Bottom of the lowest band, from local energies, in a base-centred orthorhombic lattice with space group Cmc2₁

A particle in the infinite continuum has H = −∇² + V, where

V = 6 C₁ + 12 C₂ + 6 C₃
C₁ = cos x cos y
C₂ = cos x sin y sin z
C₃ = sin 2y cos z

The coordinates are the phases bᵢ·r of the conventional cell's reciprocal basis, so ∇² = ∂x² + 1.5∂y² + 2∂z², with energies in units of ħ²b₁²/2m. Reciprocal vectors G = (h, j, l) have integer entries with h + j even, and |G|² = h² + 1.5j² + 2l². Bound the least energy E₀, which is measured from V's mean.

Bounds are rounded outwards (lower ones down, upper ones up). Percentages come from the printed numbers.

Term by term V ≥ −(6×1 + 12×1 + 6×1) = −24, and subdividing the cell proves V ≥ v = −14.8. To improve on E₀ ≥ −14.8, write H = (∇ + ∇S)†·(∇ + ∇S) + ε, with S real and periodic. Here ε = V + ∇²S − |∇S|² is the local energy of exp(−S). The first term is nonnegative and annihilates exp(−S), so min ε ≤ E₀ ≤ max ε (Barta).

Build S from C₁, C₂ and C₃. Each symmetrized wave C below has −∇²C = tC, so its coefficient in ∇Cᵢ·∇Cⱼ is that in CᵢCⱼ times (tᵢ + tⱼ − t)/2.

wave | t | size at most
C₁ | 2.5 | 1
C₂ | 4.5 | 1
C₃ | 8 | 1
C₄ = cos 2x | 4 | 1
C₅ = cos x sin y cos z | 4.5 | 1
C₆ = cos 2y | 6 | 1
C₇ = sin 2y sin z | 8 | 1
C₈ = cos 2z | 8 | 1
C₉ = cos 2x cos 2y | 10 | 1
C₁₀ = cos x cos y sin 2z | 10.5 | 1
C₁₁ = cos 2x sin 2y sin z | 12 | 1
C₁₂ = cos 2x cos 2z | 12 | 1
C₁₃ = cos 2y cos 2z | 14 | 1
C₁₄ = cos x sin 3y cos z | 16.5 | 1
C₁₅ = cos 2x cos 2y cos 2z | 18 | 1
C₁₆ = cos x cos 3y sin 2z | 22.5 | 1
C₁₇ = cos 4y | 24 | 1
C₁₈ = cos 4y cos 2z | 32 | 1

C₁² = 1/4 + (1/4) C₄ + (1/4) C₆ + (1/4) C₉, so |∇C₁|² = 5/8 + (1/8) C₄ − (1/8) C₆ − (5/8) C₉
C₁C₂ = (1/4) C₇ + (1/4) C₁₁, so ∇C₁·∇C₂ = −(1/8) C₇ − (5/8) C₁₁
C₁C₃ = (1/2) C₅ + (1/2) C₁₄, so ∇C₁·∇C₃ = (3/2) C₅ − (3/2) C₁₄
C₂² = 1/8 + (1/8) C₄ − (1/8) C₆ − (1/8) C₈ − (1/8) C₉ − (1/8) C₁₂ + (1/8) C₁₃ + (1/8) C₁₅, so |∇C₂|² = 9/16 + (5/16) C₄ − (3/16) C₆ − (1/16) C₈ + (1/16) C₉ + (3/16) C₁₂ − (5/16) C₁₃ − (9/16) C₁₅
C₂C₃ = (1/4) C₁₀ − (1/4) C₁₆, so ∇C₂·∇C₃ = (1/4) C₁₀ + (5/4) C₁₆
C₃² = 1/4 + (1/4) C₈ − (1/4) C₁₇ − (1/4) C₁₈, so |∇C₃|² = 2 + C₈ + C₁₇ + 2 C₁₈

For S = s₁C₁ + s₂C₂ + s₃C₃, ε has mean −0.625 s₁² − 0.5625 s₂² − 2 s₃², and its terms include C₁ times 6 − 2.5 s₁, C₂ times 12 − 4.5 s₂ and C₃ times 6 − 8 s₃.

The coefficients 2.4, 8/3 and 0.75 would make ∇²S cancel V. Tuned for a term-by-term estimate, S = 0.71 C₂ + 0.49 C₃ gives
ε = −0.76375625 + 6 C₁ + 8.805 C₂ + 2.08 C₃ − 0.15753125 C₄ + 0.09451875 C₆ − 0.20859375 C₈ − 0.03150625 C₉ − 0.17395 C₁₀ − 0.09451875 C₁₂ + 0.15753125 C₁₃ + 0.28355625 C₁₅ − 0.86975 C₁₆ − 0.2401 C₁₇ − 0.4802 C₁₈.
The waves add up to at most 19.677 in size, so E₀ ≥ −20.45, which is no better than v.

Tuned for the true minimum, S = 0.6 C₁ + 1.2 C₂ + 0.47 C₃ gives
ε = −1.4768 + 4.5 C₁ + 6.6 C₂ + 2.24 C₃ − 0.495 C₄ − 0.846 C₅ + 0.315 C₆ + 0.18 C₇ − 0.1309 C₈ + 0.135 C₉ − 0.282 C₁₀ + 0.9 C₁₁ − 0.27 C₁₂ + 0.45 C₁₃ + 0.846 C₁₄ + 0.81 C₁₅ − 1.41 C₁₆ − 0.2209 C₁₇ − 0.4418 C₁₈.
Subdivision proves −8.84 ≤ ε ≤ 8.4 everywhere.

Since min ε is concave in S, it can be maximized numerically, and then proved by subdivision. The listed waves join S in order of their terms' sizes in the last ε above. The shortfall is measured from the upper end of −6.189 ≤ E₀ ≤ −6.188, which Ritz's method and a Schur complement give in 499 fully symmetric functions (the ground state is positive, so it has that symmetry).

waves in S | rounded coefficients of C₁, C₂, C₃ | E₀ ≥ | relative shortfall | time
C₁, C₂ and C₃ | 0.60, 1.2, 0.46 | −8.83 | 43% | 0.1 s
+ C₁₁, C₁₆ | 0.41, 1.1, 0.52 | −8.73 | 41% | 0.3 s
+ C₅, C₁₄, C₁₅ | 0.90, 1.5, 0.48 | −7.65 | 24% | 0.9 s
+ C₄, C₆, C₁₀, C₁₃, C₁₈ | 1.0, 1.6, 0.42 | −6.97 | 13% | 0.8 s
+ C₇, C₈, C₉, C₁₂, C₁₇ | 1.0, 1.6, 0.46 | −6.82 | 10% | 0.9 s
+ 18 more from the previous row's ε | 1.1, 1.7, 0.54 | −6.55 | 5.9% | 1.5 s

Add one wave to C₁, C₂ and C₃ and optimize again, for six of the 15 others. C₄ with a rounded coefficient of −0.21 gives E₀ ≥ −8.07 (removing 29% of the shortfall), C₅ with −0.25 gives −8.05 (30%), C₁₁ with −0.12 gives −8.76 (2.6%), C₁₄ with 0.059 gives −8.56 (10%) and C₁₅ with 0.069 gives −8.45 (14%). C₁₆ removes little or nothing.

Second-order perturbation theory gives −6²×(1/4)/2.5 − 12²×(1/8)/4.5 − 6²×(1/4)/8 ≈ −8.725, which is provably too low, by about 41% of |E₀|.